Frustrating spins 1/2 and 1 on an elongated pentagonal pyramid

Sites 1…10 have spin s = 1/2; site 11 has spin s = 1. H = Σ J Sᵢ·Sⱼ over 20 bonds:
J = 3 on 1–6, 2–7, 3–8, 4–9, 5–10
J = 2 on 1–11, 2–11, 3–11, 4–11, 5–11
J = x on 1–2, 1–5, 2–3, 3–4, 4–5, 6–7, 6–10, 7–8, 8–9, 9–10
As x rises from 0, bound the first point x* at which the ground state's total spin changes.

Bounds are rounded outwards (lower ones down, upper ones up), and the intercepts and slopes of the states' lines are rounded up.

Write H = A + xB. For x ≤ 0, Lieb–Mattis applies to the sublattices {1…5} and {6…11}, of spins 5×1/2 = 5/2 and 5×1/2 + 1 = 7/2, so S = 1. Let E be the lowest energy with S = 1, and F that of the other 6 sectors. Certified diagonalization (<0.1 s) gives, at x = 0:
S | multiplets | energy ≥ | slope ⟨B⟩ ≤
0 | 90 | −12.625 | −0.218
1 | 207 | −14.361 | 1.196
2 | 200 | −11.350 | 1.957
3 | 119 | −8.069 | 2.362
4 | 45 | −4.469 | 2.489
The 2 sectors left out have energy ≥ 1.104.

Split B into solvable pieces, with S(…) summing spins:
  0.5 S₁·S(2,5) ≥ −0.5×(1/2)×(1 + 1) = −0.5; likewise S₂·S(1,3), S₃·S(2,4), S₄·S(3,5) and S₅·S(1,4)
  0.5 S₆·S(7,10) ≥ −0.5×(1/2)×(1 + 1) = −0.5; likewise S₇·S(6,8), S₈·S(7,9), S₉·S(8,10) and S₁₀·S(6,9)
Pairs in several pieces get their full J: 2×0.5 = 1 on 1–2, 6–7 (and pairs equivalent by symmetry). So B ≥ −5×0.5 − 5×0.5 = −5. By Weyl, F ≥ −12.625 − 5x while E's state at x = 0 gives E ≤ −14.36 + 1.196x, so x* ≥ 1.735/6.196 ≥ 0.280.

E and F are concave, so they lie above their chords and below their states' lines ⟨A⟩ + x⟨B⟩. The spin holds while one of E's lines is under F's chords, and has changed once one of F's lines is under E's chords.
x = 4: E ≥ −20.73 with line −7.597 − 3.282x, and F ≥ −19.844 (S = 0) with line −7.956 − 2.971x.
  −14.36 + 1.196x minus F's chord is −1.735 at 0 and 10.268 at 4, so x* ≥ 4×1.735/12.003 ≥ 0.57.
x = 2: E ≥ −15.059 with line −10.976 − 2.04x, and F ≥ −14.749 (S = 0) with line −10.823 − 1.962x.
  −14.36 + 1.196x minus F's chord is −1.735 at 0 and 2.781 at 2, so x* ≥ 2×1.735/4.516 ≥ 0.76.
x = 1: E ≥ −13.834 with line −13.531 − 0.301x, and F ≥ −13.228 (S = 0) with line −12.18 − 1.047x.
  [0, 1] is safe: at worst, at 1, −13.832 < −13.228.
  [1, 2] is safe: at worst, where two of E's lines meet at 2.555/1.739, −13.973 < −13.942.
  −10.976 − 2.04x minus F's chord is −0.307 at 2 and 0.708 at 4, so x* ≥ 2 + 2×0.307/1.015 ≥ 2.60.
x = 3: E ≥ −17.604 with line −8.846 − 2.919x, and F ≥ −17.049 (S = 0) with line −9.286 − 2.587x.
  [2, 3] is safe: at worst, where two of E's lines meet at 2.13/0.879, −15.919 < −15.723.
  [3, 4] is safe: at worst, at 3, −17.603 < −17.049.

So S = 1 for every x up to 4, and x* is larger, if it exists. Classical spins start to cant near 0.385. Further diagonalization finds a ground state with S = 1 at x = 6, 10 and 20.